Temple's bound with a proved gap for a 12-site piece of the triangular lattice in the Hubbard model

The sites, with one orbital each, lie on a triangular grid:

 1   2   3   4   5
       6   7   8   9  10
        11          12

The 19 nearest-neighbour bonds are 1–2–3–4–5, 6–7–8–9–10, 2–6, 3–6, 3–7, 4–7, 4–8, 5–8, 5–9, 6–11, 7–11, 9–12 and 10–12. The Hamiltonian is H = −t Σ hᵢⱼ + U Σ nᵢ↑nᵢ↓, where hᵢⱼ = Σσ (c†ᵢσ cⱼσ + h.c.) hops along a bond. Here t = −1 and U = 0.5, so energies are in units of |t|.

With six electrons and total spin 0, this finite lattice model has 15,730 multiplets, with energies E₀ ≤ E₁ ≤ …. We bound E₀ from both sides, using only products of the Hamiltonian with vectors.

Bounds are rounded outwards: lower ones (including Temple's ρ) down, and upper ones (the mean energies) up. Differences and percentages come from the printed numbers.

Temple's inequality says that a state with mean energy m and variance σ² gives E₀ ≥ m − σ²/(ρ − m), provided that m < ρ ≤ E₁. It follows from ⟨(H − E₀)(H − ρ)⟩ ≥ 0. A Ritz value for E₁ is an upper bound, so it can't serve as ρ. But the repulsion is positive, so no level Eⱼ falls as U grows, and at U = 0 all are known. The one-electron levels are −2.1048, −1.9146, −1.5606, −1.4128, −1, −0.7693, −0.2977, 0.2349, 0.9751, 1.5761, 2.5790 and 3.6947. Listing their occupations from the lowest up, the free singlets begin:

level | occupations | energy
E₀ | 222 | −11.1600
E₁ | 2211 | −11.0122
E₂ | 2202 | −10.8644
E₃ | 2121 | −10.6582
E₄ | 22101 | −10.5994
E₅ | 2112 | −10.5104

The free E₁ gives ρ = −11.013, but at U = 0.5 the best trial state has m = −10.719377, which is above it. So start from E₅ ≥ −10.511 and raise U in steps, with the start and the steps planned from the numerical low spectrum up to the final U. Eⱼ ≥ x means that at most j levels lie below x, so finding i of them in a window under x leaves at most j − i below the window, there and at all larger U. Residuals verify each value to 10⁻⁴ (0.2 s in all, without the planning).

U | known | eigenvalues found below that | conclusion
0.1 | E₅ ≥ −10.511 | −10.5347, −10.5691 | E₃ ≥ −10.570
0.25 | E₃ ≥ −10.570 | −10.6161 | E₂ ≥ −10.617
0.4 | E₂ ≥ −10.617 | −10.6597 | E₁ ≥ −10.660

So ρ = −10.660 is valid at U = 0.5, whereas such a chain from E₃ or E₄ is estimated to end near −10.70. The trial states are Lanczos vectors grown from the free ground singlet, which has Σ⟨nᵢ↑nᵢ↓⟩ = 0.0137 + 0.1176 + 0.0531 + 0.1068 + 0.0717 + 0.1987 + 0.2044 + 0.0620 + 0.0576 + 2×0.0007 + 0.0757 = 0.9627, and so m ≈ −11.1600 + 0.5×0.9627. The tridiagonal matrix begins with −10.68, −5.25, −4.02, −3.57, −0.54 on its diagonal and 0.37, 2.92, 3.32, 3.71 beside it. Lehmann's bound is Temple's for the vector of the same Krylov space that makes it highest. Widths are shares of the 0.0409 that m gains in all.

Lanczos steps | m ≥ E₀ | σ² | ρ − m | Temple | width | Lehmann | width
0 | −10.6785 | 0.140 | 0.0185 | −18.3 | 18634% | −18.3 | 18634%
1 | −10.7042 | 0.0399 | 0.0442 | −11.61 | 2215% | −11.43 | 1775%
2 | −10.711 | 0.0166 | 0.051 | −11.04 | 804% | −10.93 | 535%
3 | −10.7153 | 0.00913 | 0.0553 | −10.89 | 427% | −10.806 | 222%
4 | −10.716 | 0.00594 | 0.056 | −10.83 | 279% | −10.765 | 120%
6 | −10.717 | 0.00300 | 0.057 | −10.770 | 130% | −10.735 | 44%
8 | −10.7185 | 0.00194 | 0.0585 | −10.752 | 82% | −10.7270 | 21%
10 | −10.7190 | 0.00108 | 0.0590 | −10.738 | 46% | −10.7235 | 11%
12 | −10.7192 | 0.000345 | 0.0592 | −10.7251 | 14% | −10.7213 | 5.1%
15 | −10.71930 | 0.000116 | 0.05930 | −10.7213 | 4.9% | −10.71990 | 1.5%
20 | −10.71936 | 0.000031 | 0.05936 | −10.71989 | 1.3% | −10.71949 | 0.32%
25 | −10.719377 | 0.0000155 | 0.059377 | −10.71964 | 0.64% | −10.719415 | 0.093%

Taking E₀ ≈ −10.719377, after three steps the upper bound is off by 0.0041 and Temple's by 0.17. The inequality allows the admixed states to sit at ρ, 0.0594 above E₀, while their typical excitation energy σ²/(m − E₀) is 0.00913/0.0041 ≈ 2.2. The numerical E₁ ≈ −10.578 in place of ρ would narrow Temple's last bracket by a factor of 2.38. Temple's last bound is −10.71964, and Lehmann's best gives −10.719415 ≤ E₀ ≤ −10.719377. This singlet is nondegenerate, with the next at least 0.059377 higher.